Pairing of 56 active spin-½ fermions in momentum shells of a periodic square: quasi-spin bounds

Above two frozen levels, the model keeps six levels at ε = 0, 2, 3, 6, 7, 8 (in model units), with room for Ω = 4, 4, 8, 4, 4, 8 time-reversed pairs. All 56 spin-½ fermions are paired (seniority 0). With p_j pairs in level j, and S₊ = Σ S_j₊ creating a pair in any state,
H = 4 p₂ + 6 p₃ + 12 p₄ + 14 p₅ + 16 p₆ − G S₊S₋, G = 1.5.
Bound the lowest energy E in this sector.

Bounds are rounded outwards (lower ones down, upper ones up), and the terms that go into them to the safe side. Gaps come from the printed numbers, unless stated otherwise.

The levels are quasi-spins 2, 2, 4, 2, 2, 4, with S_j₊S_j₋ = p_j(Ω_j − p_j + 1). The Fermi sea p = (4, 4, 8, 4, 4, 4) gives E ≤ 232 − 1.5·(4·1 + 4·1 + 8·1 + 4·1 + 4·1 + 4·5) = 166. The total quasi-spin is ≤ 16, so its Casimir gives S₊S₋ ≤ 28·5 = 140 and E ≥ 232 − 1.5·140 = 22. The state φ that attains 140 fills each level to 7/8, and has energy (7/8)·296 − 210 ≤ 49.0.

Hole pairs as bosons. The full levels have Σ 2ε_jΩ_j = 296, and S₊S₋ = S₋S₊ + 24. Since Ω_j − p_j ≥ S_j₋S_j₊/Ω_j, Cauchy–Schwarz shows that each of the 4 missing pairs takes away at most z, for any z > 16 with G Σ Ω_j/(z − 2ε_j) ≤ 1. At z = 57.9 that sum is 1.5·(4/57.9 + 4/53.9 + 8/51.9 + 4/45.9 + 4/43.9 + 8/41.9) < 1, so E ≥ 296 − 36 − 4·57.9 ≥ 28.4.

Cauchy–Schwarz. Here the hole ordering S₊S₋ = S₋S₊ + 24 does better. With weights w = 0.108, 0.116, 0.242, 0.138, 0.144, 0.252 of sum 1, S₋S₊ ≤ Σ S_j₋S_j₊/w_j, so H ≥ Σ f_j(p_j) − 36 with convex f_j:
f₁ = −(1.5/0.108)(p + 1)(4 − p), increments −27.8, 0, 27.8, 55.6
f₂ = 4 p − (1.5/0.116)(p + 1)(4 − p), increments −21.9, 4.0, 29.9, 55.7
f₃ = 6 p − (1.5/0.242)(p + 1)(8 − p), increments −31.2, −18.8, −6.4, 6.0, 18.4, 30.8, 43.2, 55.6
f₄ = 12 p − (1.5/0.138)(p + 1)(4 − p), increments −9.7, 12.0, 33.7, 55.5
f₅ = 14 p − (1.5/0.144)(p + 1)(4 − p), increments −6.8, 14.0, 34.8, 55.7
f₆ = 16 p − (1.5/0.252)(p + 1)(8 − p), increments −19.7, −7.8, 4.1, 16.0, 27.9, 39.8, 51.7, 63.6
The 28 smallest increments end at 55.6 (next: 55.6) and give p = (4, 3, 7, 4, 3, 7), so E ≥ 0 − 39.73 − 7.59 + 48 + 0.33 + 64.38 − 36 ≥ 29.3.

Two-level pieces. Write H as a sum of five pieces, each with one step of the spectrum and a share of G, so that E is at least the sum of their minima. With q pairs above level k, a piece is tridiagonal in q, for two quasi-spins that Perron–Frobenius makes maximal.
k | piece | quasi-spins | q | lowest ≥
1 | 4 q − 0.21 S₊S₋ | 2, 14 | 24 to 28 | 67.92
2 | 2 q − 0.165 S₊S₋ | 4, 12 | 20 to 24 | 18.46
3 | 6 q − 0.675 S₊S₋ | 8, 8 | 12 to 16 | −11.99
4 | 2 q − 0.225 S₊S₋ | 10, 6 | 8 to 12 | −11.00
5 | 2 q − 0.225 S₊S₋ | 12, 4 | 4 to 8 | −17.92
Piece 1 has diagonal (69.96, 77.74, 86.36, 95.82, 106.12) and off-diagonal −0.21·(20, √468, 18, √112). Shifted by −67.92, its pivots are 2.04, 1.17, 0.844, 11.0, 38 > 0.
Piece 2 has diagonal (22.18, 25.83, 30.14, 35.11, 40.74) and off-diagonal −0.165·(√672, √924, √828, √480). Shifted by −18.46, its pivots are 3.72, 2.45, 1.42, 0.780, 5.5 > 0.
Piece 3 has diagonal (20.7, 22.65, 27.3, 34.65, 44.7) and off-diagonal −0.675·(√832, √1260, √1260, √832). Shifted by 11.99, its pivots are 32.7, 23.0, 14.4, 6.71, 0.19 > 0.
Summing all five, E ≥ 45.47.

Barta. No off-diagonal element of H is positive, so E is at least the least local energy Hψ/ψ of any ψ > 0. With the amplitude Π x_j^p_j on each placement of the 28 pairs, Hψ/ψ = Σ 2ε_j p_j − G[28 + (Σ p_j/x_j)(Σ (Ω_j − p_j) x_j)]. For x = 1, 0.9309, 0.8964, 0.7927, 0.7582, 0.7236, the five lowest of the 126 fillings p and the highest are
(4, 4, 4, 4, 4, 8): 272 − 1.5·(28 + 34.1368·3.5856) ≥ 46.398
(4, 4, 8, 4, 0, 8): 240 − 1.5·(28 + 33.3234·3.0328) ≥ 46.405
(0, 4, 8, 4, 4, 8): 296 − 1.5·(28 + 34.5991·4) ≥ 46.405
(4, 3, 5, 4, 4, 8): 274 − 1.5·(28 + 34.1781·3.6201) ≥ 46.407
(4, 0, 8, 4, 4, 8): 280 − 1.5·(28 + 34.3022·3.7236) ≥ 46.408
(2, 4, 8, 4, 4, 6): 264 − 1.5·(28 + 33.8351·3.4472) ≥ 47.045
So E ≥ 46.398.

The projected BCS state (S₁₊ + 0.93 S₂₊ + 0.89 S₃₊ + 0.79 S₄₊ + 0.76 S₅₊ + 0.72 S₆₊)²⁸|0⟩/28! has a squared norm of about 1.32, the t²⁸ coefficient of (1 + t)⁴ (1 + 0.8649 t)⁴ (1 + 0.7921 t)⁸ (1 + 0.6241 t)⁴ (1 + 0.5776 t)⁴ (1 + 0.5184 t)⁸. It has ⟨p⟩ ≈ 3.65, 3.60, 7.13, 3.46, 3.42, 6.73 and, from unrounded values, Σ 2ε_j⟨p_j⟩ ≤ 254.3677 and ⟨S₊S₋⟩ ≥ 138.47903, so E ≤ 254.3677 − 1.5·138.47903 ≤ 46.650. Barta's least and greatest local energies Hψ/ψ for a converged ψ > 0 (126 components, 20 ms) give 46.647 ≤ E ≤ 46.648, with ⟨p⟩ ≈ 3.65, 3.60, 7.14, 3.46, 3.42, 6.74. That upper bound is a gain of 119.352 on the sea, of which this projected state misses 0.0017%.

The column G = 1.5 gives the gap from each lower bound above to 46.648, as a share of that gain. The other two use their own gains, and retuned, unrounded bounds.
method | G = 0.375 | G = 1.5 | G = 6 | time
Casimir | 107% | 21% | 4.8% | <1 ms
bosons | 29% | 15% | 4.1% | 0.2 s
Cauchy–Schwarz | 17% | 15% | 13% | 70 ms
two-level pieces | 14% | 0.99% | 0.058% | 0.1 s
Barta | 3.4% | 0.21% | 0.012% | 50 ms